Two bosons in a harmonic trap with a barrier, in one dimension

Two bosons (ħ = m = 1) move in the continuum on the whole line, in the potential v(x) = 0.25x² + 3 exp(−x²/0.25). They have the Gaussian repulsion w(r) = 0.5 exp(−r²). E is the lowest level, and E′ the second level.

Bounds, including those on orbital energies and Onsager's cost, are rounded outwards (lower ones down, upper ones up). Gaps come from the printed numbers.

Cutting the line at ±6 with Neumann conditions can only lower E, and v ≥ 9.000 outside. With one or two particles out there, their repulsion dropped and the rest bounded as below, the energy is at least 1.040 + 9.000 = 10.040 or 2 × 9.000 = 18.000. So a lower bound for |x| < 6 holds on the whole line, up to 10.040.

Inside the cuts, orbitals 1 to 4 have energies of at least 1.040, 1.195, 2.312, 2.638. Dropping w gives E ≥ 2 × 1.040 = 2.080.

Onsager: w is positive definite, so the two particles with countercharges 0.8 and 0.8 at −1.25 and 1.25 have energy ≥ 0, self-terms included. In place of their repulsion, v gains 0.8w(|x + 1.25|) + 0.8w(|x − 1.25|), at a cost of ½(2 + 0.8² + 0.8²)w(0) + 0.64w(2.5) ≤ 0.821. The new levels inside the cuts give E ≥ 2 × 1.345 − 0.821 = 1.869, worse than dropping w.

A preliminary trial state gives E ≤ 2.19. Bazley's inequality w ≥ P[P(w + c)⁻¹P]⁻¹P − c holds for any projection P and shift c > 0. If P keeps the orbital products with energy under the cutoff 2.19 + c, all others stay at or above 2.19, and a finite matrix gives the bound. For the orbitals (1,1) alone, ⟨w⟩ ≈ 0.170 would become 1/3.426 − 0.2 ≈ 0.092 at c = 0.2. The cutoff 2.39 keeps (1,1) and (1,2), where 1/(w + 0.2) ≈ [[3.426, 0], [0, 2.233]]. From unrounded entries and orbital energies, H becomes [[2.1726, 0], [0, 2.4836]], which gives 2.172. The final trial state's main configurations in the first eight orbitals have these uncertified weights.
orbitals | energy | in that matrix's lowest state | in the final trial state
(1,1) | 2 × 1.040 = 2.080 | 1.0000 | 0.8608
(2,2) | 2 × 1.195 = 2.390 | left out | 0.1377
(1,3) | 1.040 + 2.312 = 3.352 | left out | 0.0010
(2,4) | 1.195 + 2.638 = 3.833 | left out | 0.0002
(3,3) | 2 × 2.312 = 4.624 | left out | 0.0002
all others | – | under 0.0005 | 0.0001

Rayleigh–Ritz with walls at ±6 gives upper bounds, and gaps are relative to w's effect, 0.107.
c | cutoff | Neumann states | lower | upper | gap | time
0.2 | 2.39 | 2 | 2.172 | 2.251 | 74% | 50 ms
2 | 4.19 | 7 | 2.1865 | 2.1882 | 1.6% | 50 ms
5 | 7.19 | 23 | 2.187096 | 2.187176 | 0.075% | 50 ms
10 | 12.19 | 73 | 2.1871167 | 2.1871229 | 0.0058% | 60 ms
So 2.1871167 ≤ E ≤ 2.1871229. The trial state has ⟨w⟩ ≈ 0.0612 and largest natural occupations 1.723, 0.276, 0.001, under 0.001.

The same method encloses the other states.
state | bound without w (inside the cuts) | main orbitals and weight | lower | upper | minus E
second level | 2.235 | (1,2), 99% | 2.5395002 | 2.5395020 | [0.3523773, 0.3523853]
third level | 2.390 | (2,2), 86% | 2.6116803 | 2.6116820 | [0.4245574, 0.4245653]

Other repulsions give:
w | E | E′ − E
0.05 exp(−r²) | [2.09686, 2.09687] | [0.17021, 0.17023]
0.125 exp(−r²) | [2.11840, 2.11841] | [0.19528, 0.19531]
0.25 exp(−r²) | [2.14754, 2.14755] | [0.24280, 0.24282]
0.75 exp(−r²) | [2.21203, 2.21204] | [0.47034, 0.47036]